The transverse-field Ising model on a polyhedron of 6 triangles and 6 pentagons, at Γ = 1

With Pauli matrices on 14 sites, H = C − Γ Σ Xᵢ and C = Σ J ZᵢZⱼ over 24 bonds:
J = 1 on the path 1–2–…–14, 1–7, 1–9, 2–5, 3–5, 3–10, 4–14, 6–13, 7–9, 8–12, 11–13, 11–14
Bound the lowest energy E₀.

Bounds are rounded outwards (lower ones down, upper ones up), and the values g(b) are rounded down before they are summed. Errors come from the printed bounds.

C is least, −12, in 72 configurations, such as {1,3,4,6,8,9,11} down, which frustrates 1–9, 2–5, 3–4, 8–9, 12–13, 13–14. So −12 − 14×1 = −26 ≤ E₀ ≤ −14, the energy with every X = 1. Give each site half of its bonds' energy, of size at most ½Σ|J|. Xᵢ anticommutes with that, so E₀ ≥ −8×√(1² + 1.5²) − 6×√(1² + 2²) ≥ −27.839. That ignores frustration. Sharing out only 0.35C, and bounding the rest by C's minimum, E₀ ≥ −0.65×12 − 8×√(1² + 0.525²) − 6×√(1² + 0.7²) ≥ −24.160.

No off-diagonal element is positive, so E₀ ≥ min Hψ/ψ over configurations, for any ψ > 0 (Barta). Take ψ = r^(C/2) with r = 0.717. If flipping site i raises C by 2bᵢ, then Hψ/ψ = Σ g(bᵢ) with g(b) = −b/2 − 0.717ᵇ, which is at least −2.265 at b = 4, −1.869 at 3, −1.515 at 2, −1.217 at 1, −1 at 0, −0.895 at −1, −0.946 at −2, −1.213 at −3, −1.784 at −4. The worst configuration at each value of C:
C | configurations | down spins of the worst | Hψ/ψ
−12 | 72 | {1,3,4,6,8,9,11} | 2g(4) + 2g(3) + 2g(2) + 6g(1) + 2g(0) ≥ −20.6
−10 | 312 | {2,3,4,6,9,11} | 3g(4) + 2g(3) + 4g(1) + 3g(0) + 2g(−1) ≥ −20.191
−8 | 690 | {1,2,4,6,8,10} | 4g(3) + 4g(2) + 2g(1) + 2g(−1) + 2g(−2) ≥ −19.652
−6 | 1328 | {3,5,7,9,12} | 2g(3) + 4g(2) + 5g(1) + 2g(−2) + g(−3) ≥ −18.988
−4 | 2232 | {1,3,4,6,8} | 3g(3) + 3g(2) + 2g(1) + g(0) + 3g(−1) + g(−2) + g(−4) ≥ −19.001
−2 | 2712 | {1,3,6,8} | g(4) + 3g(3) + g(2) + g(1) + 2g(0) + 3g(−1) + g(−2) + g(−3) + g(−4) ≥ −19.232
0 | 2488 | {3,5,7,9} | 4g(2) + 6g(1) + 2g(−3) + 2g(−4) ≥ −19.356
2 | 2160 | {1,3,5,7} | g(3) + 3g(2) + 3g(1) + g(0) + 2g(−1) + 2g(−3) + 2g(−4) ≥ −18.849
4 | 1848 | {2,4,7} | g(4) + 2g(3) + g(1) + 2g(0) + 3g(−1) + g(−2) + 2g(−3) + 2g(−4) ≥ −18.845
6 | 1256 | {2,4,6} | 3g(3) + g(2) + g(0) + 2g(−1) + 2g(−2) + 3g(−3) + 2g(−4) ≥ −19.011
8 | 636 | {5,7} | 2g(4) + g(1) + 4g(−1) + 2g(−2) + 3g(−3) + 2g(−4) ≥ −18.426
10 | 336 | {1,3} | g(4) + g(3) + g(1) + 2g(−1) + 3g(−2) + 4g(−3) + 2g(−4) ≥ −18.399
12 | 200 | {2,4} | 2g(3) + 2g(0) + 2g(−1) + 4g(−3) + 4g(−4) ≥ −19.516
14 | 72 | {2,3} | g(2) + g(1) + g(0) + 3g(−1) + 4g(−3) + 4g(−4) ≥ −18.405
16 | 24 | {3} | g(4) + 3g(−1) + g(−2) + 5g(−3) + 4g(−4) ≥ −19.097
18 | 16 | {1} | g(3) + g(−1) + 2g(−2) + 6g(−3) + 4g(−4) ≥ −19.07
24 | 2 | {} | 8g(−3) + 6g(−4) ≥ −20.408
So Barta's bound is E₀ ≥ −20.6.

The eigenvector certifies −18.72271 ≤ E₀ ≤ −18.72270. It has mean X ≈ 0.74, and weight ≈ 0.22 on the 72 minima of C. Optimized Barta and Rayleigh bounds, with sizes counted after symmetry, and errors from that upper end relative to the 4.7227 that it gains below −14:
  log ψ ∝ C (1 parameter): −20.584 (39%) and −18.528 (4.1%)
  a weight per bond (4 parameters): −20.212 (32%) and −18.555 (3.6%)
  + ZᵢZⱼ at distance 2 (9 parameters, 0.1 s): −19.358 (13%) and −18.692 (0.65%)
  + all ZᵢZⱼ (14 parameters): −19.229 (11%) and −18.706 (0.35%)
  + any function of each bᵢ (18 parameters, 0.2 s): −18.976 (5.4%) and −18.7172 (0.12%)
Minimizing ⟨H⟩ subject only to ⟨O†O⟩ ≥ 0 needs no enumeration. It gives −19.700 (21%; 45 moments) with O spanned by 1 and single Paulis, −19.689 (20%; 99 moments) with bond ZZ too and −18.982 (5.5%; 650 moments, 1 s) with all bond strings.

The two simple lower bounds at other fields, each retuned, with wC shared out among the sites and the rest bounded by C's minimum:
Γ | w | anticommutation ≥ | r | Barta ≥ | E₀ ≤
0.25 | 0.1 | −15.06 | 0.51 | −13.50 | −12.81
3 | 1 | −48.47 | 0.8648 | −45.30 | −43.81
10 | 1 | −142.09 | 0.953 | −141.18 | −140.57